A two-dimensional donor in a disc with a magnetic field, a flux line and a Robin wall: local-energy bounds

In effective atomic units, H = ½(−i∇ + A)² − 2/r acts in the 2D continuum region r < 1, with ∂ψ/∂r = −0.25ψ at r = 1. The vector potential A_φ = 2r + 0.25/r describes a uniform field B = 4 and a line of 0.25 flux quanta at the centre. States go as e^(imφ). The wave function is regular at r = 0. Bound E, the lowest level with m = 0, from both sides. Levels are counted within that sector.

Bounds are rounded outwards (lower ones down, upper ones up). Gaps come from the printed numbers.

Here ½(m/r + A_φ)² = 0.03125/r² + 0.5 + 2r², so the kinetic energy has angular momentum 1/4.

Put r = x and write the radial function as r^(1/4) f(x). On 0 < x < 1,
  Hf = [−2x f″ − 3f′ − (8 − 2x − 8x³)f]/(4x).
The boundary condition is f′(1) = −½f(1). If f > 0 inside, E lies between the extremes of the local energy e = Hf/f (Barta). For e to stay finite, f needs f′(0) = −(8/3)f(0) (the cusp).

For f = a₀ + a₁x + a₂x² that means 8a₀ + 3a₁ = 0 and a₀ + 3a₁ + 5a₂ = 0, so f = 15 − 40x + 21x². It has a zero between 0 and 3/4, since f(3/4) = −51/16, and gives no bound.

Degree 6 allows:
  f = 75 − 200x + 262x² − 219x³ + 131x⁴ − 51x⁵ + 10x⁶,
  f′ = −200 + 524x − 657x² + 524x³ − 255x⁴ + 60x⁵,
  f″ = 524 − 1314x + 1572x² − 1020x³ + 300x⁴,
  4x·Hf = −870x + 2103x² − 1840x³ − 281x⁴ + 1986x⁵ − 1934x⁶ + 1068x⁷ − 408x⁸ + 80x⁹,
  e = (−870 + 2103x − 1840x² − 281x³ + 1986x⁴ − 1934x⁵ + 1068x⁶ − 408x⁷ + 80x⁸)/(300 − 800x + 1048x² − 876x³ + 524x⁴ − 204x⁵ + 40x⁶).
Expand both polynomials in x^j(1 − x)^(8 − j):
j | numerator | denominator | ratio
0 | −870 | 300 | −2.900
1 | −4857 | 1600 | −3.036
2 | −11479 | 3848 | −2.983
3 | −15878 | 5412 | −2.934
4 | −14314 | 4864 | −2.943
5 | −8715 | 2892 | −3.013
6 | −3425 | 1132 | −3.026
7 | −814 | 272 | −2.993
8 | −96 | 32 | −3.000
The denominators are positive, so f has no other zero and e is a weighted mean of the ratios. Rows 1 and 0 prove −3.036 ≤ E ≤ −2.900. Subdivision sharpens that to −3.004 ≤ E ≤ −2.900, with e least near x = 0.84.

Degree 8 does better:
  f = 261 − 696x + 920x² − 811x³ + 586x⁴ − 363x⁵ + 181x⁶ − 60x⁷ + 10x⁸,
  f′ = −696 + 1840x − 2433x² + 2344x³ − 1815x⁴ + 1086x⁵ − 420x⁶ + 80x⁷,
  f″ = 1840 − 4866x + 7032x² − 7260x³ + 5430x⁴ − 2520x⁵ + 560x⁶,
  4x·Hf = −3110x + 8279x² − 10680x³ + 8087x⁴ − 2682x⁵ − 2362x⁶ + 4170x⁷ − 3104x⁸ + 1468x⁹ − 480x¹⁰ + 80x¹¹,
  e = (−3110 + 8279x − 10680x² + 8087x³ − 2682x⁴ − 2362x⁵ + 4170x⁶ − 3104x⁷ + 1468x⁸ − 480x⁹ + 80x¹⁰)/(1044 − 2784x + 3680x² − 3244x³ + 2344x⁴ − 1452x⁵ + 724x⁶ − 240x⁷ + 40x⁸).
Expand both polynomials in x^j(1 − x)^(10 − j):
j | numerator | denominator | ratio
0 | −3110 | 1044 | −2.97893
1 | −22821 | 7656 | −2.98080
2 | −76119 | 25604 | −2.97293
3 | −152509 | 51252 | −2.97567
4 | −202777 | 68060 | −2.97939
5 | −187273 | 62872 | −2.97864
6 | −122371 | 41140 | −2.97450
7 | −56483 | 18980 | −2.97592
8 | −17793 | 5976 | −2.97741
9 | −3498 | 1176 | −2.97449
10 | −334 | 112 | −2.98214
Rows 10 and 2, rounded outwards, prove −2.98215 ≤ E ≤ −2.97293. Subdivision sharpens that to −2.98215 ≤ E ≤ −2.97643, with e least at x = 1.

The next level in the sector is Δ ≈ 6.84 higher. Polynomials fitted to flatten e about a numerical solution's energy, checked exactly, give:
degree | lower | upper | gap/Δ | seconds
4 | −3.28 | −2.41 | 0.13 | 0.006
6 | −2.991 | −2.962 | 0.0042 | 0.01
8 | −2.97749 | −2.97696 | 7.7e-5 | 0.01
10 | −2.9772314 | −2.9772242 | 1.1e-6 | 0.02
13 | −2.977227841 | −2.977227827 | 2.0e-9 | 0.03

At E ≈ −2.977 the eigenfunction's series begins 1 − 2.67x + 3.52x² − 3.11x³ + 2.27x⁴ − 1.50x⁵, and f/261 begins 1 − 2.67x + 3.52x² − 3.11x³ + 2.25x⁴ − 1.39x⁵. The printed f of degree 8 has ⟨r⟩ ≈ 0.4503, against 0.4503 for the eigenfunction (both uncertified). Its bounds are 8.4e-4 Δ apart, while its mean energy is only 2.6e-9 Δ above E (from unrounded values).

Local-energy bounds on the lowest level at five values of m:
m | lower | upper
1 | 3.4581 | 3.4582
0 | −2.9773 | −2.9772
−1 | −2.2886 | −2.2885
−2 | −0.7439 | −0.7438
−3 | 1.4960 | 1.4961
So E lies below every level of m = 1, −1, −2 and −3.